Order of two Bloch levels at Γ in a rectangular lattice with plane group p2mg

A particle in the infinite continuum has H = −∇² + V, with

V = 0.5 C₁ + 0.4 C₂ − 0.3 C₃
C₁ = cos y
C₂ = sin x sin y
C₃ = sin x sin 2y

The coordinates are the phases bᵢ·r of the cell's reciprocal basis, so ∇² = ∂x² + 1.5∂y², with energies in units of ħ²b₁²/2m. Reciprocal vectors G = (h, j) have integer entries, and |G|² = h² + 1.5j².

At Bloch vector k = (0, 0), sector A is even under (x, y) → (−x, −y), and odd under (x + π, −y). Sector B is even under (−x + π, y), and odd under (−x, −y). Bound their lowest levels, E_A and E_B, and Δ = E_B − E_A.

Bounds are rounded outwards (lower ones down, upper ones up). Percentages, and bounds on Δ for this V, come from the printed numbers.

Term by term V ≥ −(0.5×1 + 0.4×1 + 0.3×1) = −1.2, and subdividing the cell proves V ≥ v = −0.938.

Sector A has symmetrized waves of kinetic energy 1, 2.5, 5.5, …, of which six are needed.

function | kinetic energy t | mean square
f₁ = cos x | 1 | 1/2
f₂ = cos x cos y | 2.5 | 1/4
f₃ = sin 2x sin y | 5.5 | 1/4
f₄ = cos x cos 2y | 7 | 1/4
f₅ = sin 2x sin 2y | 10 | 1/4
f₆ = sin 2x sin 3y | 17.5 | 1/4

C₁f₁ = f₂
C₂f₁ = (1/2) f₃
C₃f₁ = (1/2) f₅
Vf₁ = 0.5 f₂ + 0.2 f₃ − 0.15 f₅
C₁f₂ = (1/2) f₁ + (1/2) f₄
C₂f₂ = (1/4) f₅
C₃f₂ = (1/4) f₃ + (1/4) f₆
Vf₂ = 0.25 f₁ − 0.075 f₃ + 0.25 f₄ + 0.1 f₅ − 0.075 f₆

So f₁ has energy θ = 1, and squared couplings (after normalization) w₂ = 0.5²/2 = 0.125, w₃ = 0.2²/2 = 0.02 and w₅ = 0.15²/2 = 0.01125. Orthogonal to f₁ and f₂, H ≥ t + v ≥ 5.5 − 0.938 = 4.562. So E = 0.911 is a lower bound if the Schur complement of H − E on f₁ and f₂ is nonnegative. Each other function lowers that by at most the product of its couplings over t + v − E, which leaves 1/2 × [[a, b], [b, c]], with
a = 0.089 − 0.02/3.651 − 0.01125/8.151 ≥ 0.0821
c = 0.7945 − 0.0028125/3.651 − 0.03125/5.151 − 0.005/8.151 − 0.0028125/15.651 ≥ 0.7868
|b| = |0.25 + 0.0075/3.651 + 0.0075/8.151| ≤ 0.253
As a > 0 and ac ≥ b², E_A ≥ 0.911. From above, f₁ + u f₂ has energy (1 + 0.5 u + 1.25 u²)/(1 + 0.5 u²), and u = −0.32 gives E_A ≤ 0.921.

Sector B starts at t = 1, 1.5, 2.5, …, of which nine are needed.

function | t | mean square
g₁ = sin x | 1 | 1/2
g₂ = sin y | 1.5 | 1/2
g₃ = sin x cos y | 2.5 | 1/4
g₄ = cos 2x sin y | 5.5 | 1/4
g₅ = sin 2y | 6 | 1/2
g₆ = sin x cos 2y | 7 | 1/4
g₇ = cos 2x sin 2y | 10 | 1/4
g₈ = sin 3y | 13.5 | 1/2
g₉ = cos 2x sin 3y | 17.5 | 1/4

C₁g₁ = g₃
C₂g₁ = (1/2) g₂ − (1/2) g₄
C₃g₁ = (1/2) g₅ − (1/2) g₇
Vg₁ = 0.2 g₂ + 0.5 g₃ − 0.2 g₄ − 0.15 g₅ + 0.15 g₇
C₁g₃ = (1/2) g₁ + (1/2) g₆
C₂g₃ = (1/4) g₅ − (1/4) g₇
C₃g₃ = (1/4) g₂ − (1/4) g₄ + (1/4) g₈ − (1/4) g₉
Vg₃ = 0.25 g₁ − 0.075 g₂ + 0.075 g₄ + 0.1 g₅ + 0.25 g₆ − 0.1 g₇ − 0.075 g₈ + 0.075 g₉

Here θ = 1, and w₂ = 0.2² = 0.04, w₃ = 0.5²/2 = 0.125, w₄ = 0.2²/2 = 0.02, w₅ = 0.15² = 0.0225 and w₇ = 0.15²/2 = 0.01125. Keeping g₁ and g₃, with E = 0.454 below 1.5 − 0.938:
a = 0.546 − 0.04/0.108 − 0.02/4.108 − 0.0225/4.608 − 0.01125/8.608 ≥ 0.1645
c = 1.023 − 0.005625/0.108 − 0.0028125/4.108 − 0.01/4.608 − 0.03125/5.608 − 0.005/8.608 − 0.005625/12.108 − 0.0028125/16.108 ≥ 0.9612
|b| = |0.25 + 0.015/0.108 + 0.0075/4.108 + 0.015/4.608 + 0.0075/8.608| ≤ 0.3949
As a > 0 and ac ≥ b², E_B ≥ 0.454. From above, g₁ + u g₃ has energy (1 + 0.5 u + 1.25 u²)/(1 + 0.5 u²), and u = −0.32 gives E_B ≤ 0.921.

So far −0.467 ≤ Δ ≤ 0.01, which leaves the order open. Now let P project on a sector's n functions of least kinetic energy, listed above or not. Ritz's upper bound ignores the rest. Schur's lower bound keeps the couplings to them, but lowers V to −0.938 among them. Aronszajn's lowers W = V + 0.938 ≥ 0 to WP(PWP)⁻¹PW, and also bounds the second level, which Temple's inequality needs.

sector | n | Ritz (upper) | Schur | Aronszajn | Temple | (upper − best lower)/splitting | time
A | 1 | 1.00 | 0.82 | 0.84 | 0.81 | 190% | 3 ms
A | 3 | 0.9157 | 0.9129 | 0.9129 | 0.9029 | 3.3% | 3 ms
A | 7 | 0.913225 | 0.913194 | 0.913194 | 0.912932 | 0.037% | 2 ms
A | 16 | 0.91319582 | 0.91319572 | 0.91319572 | 0.91319429 | 0.00012% | 3 ms
B | 1 | 1.00 | 0.46 | 0.51 | no bound | 581% | 2 ms
B | 3 | 0.848 | 0.825 | 0.826 | 0.706 | 26% | 3 ms
B | 7 | 0.8309 | 0.8286 | 0.8286 | 0.8037 | 2.7% | 3 ms
B | 16 | 0.8288070 | 0.8288044 | 0.8288044 | 0.8287258 | 0.0031% | 3 ms
B | 36 | 0.82880454 | 0.82880453 | 0.82880453 | 0.82880453 | 1.2×10⁻⁵% | 3 ms

Hence −0.08439129 ≤ Δ ≤ −0.08439118, and B is lower. Among all the levels at this k (uncertified), E_A is band 3 and E_B is band 2.

First-order perturbation theory gives Δ = 0, missing the splitting. Second order gives 1 − 0.125/1.5 − 0.02/4.5 − 0.01125/9 ≈ 0.91097 for A, which is provably too low, by about 2.6% of |Δ|. For B it gives 1 − 0.04/0.5 − 0.125/1.5 − 0.02/4.5 − 0.0225/5 − 0.01125/9 ≈ 0.82647, which is provably too low, by about 2.8% of |Δ|.

By Hellmann–Feynman, ⟨C⟩ is a level's slope in that term's amplitude. Every term has mean 0 in f₁ and g₁. The means in the converged states are uncertified, and the last column is proved.

term | mean in state A | in state B | Δ without the term
C₁ | −0.31 | −0.30 | [−0.0751, −0.0750]
C₂ | −0.03 | −0.33 | [−0.00593, −0.00592]
C₃ | 0.01 | 0.11 | [−0.0610, −0.0609]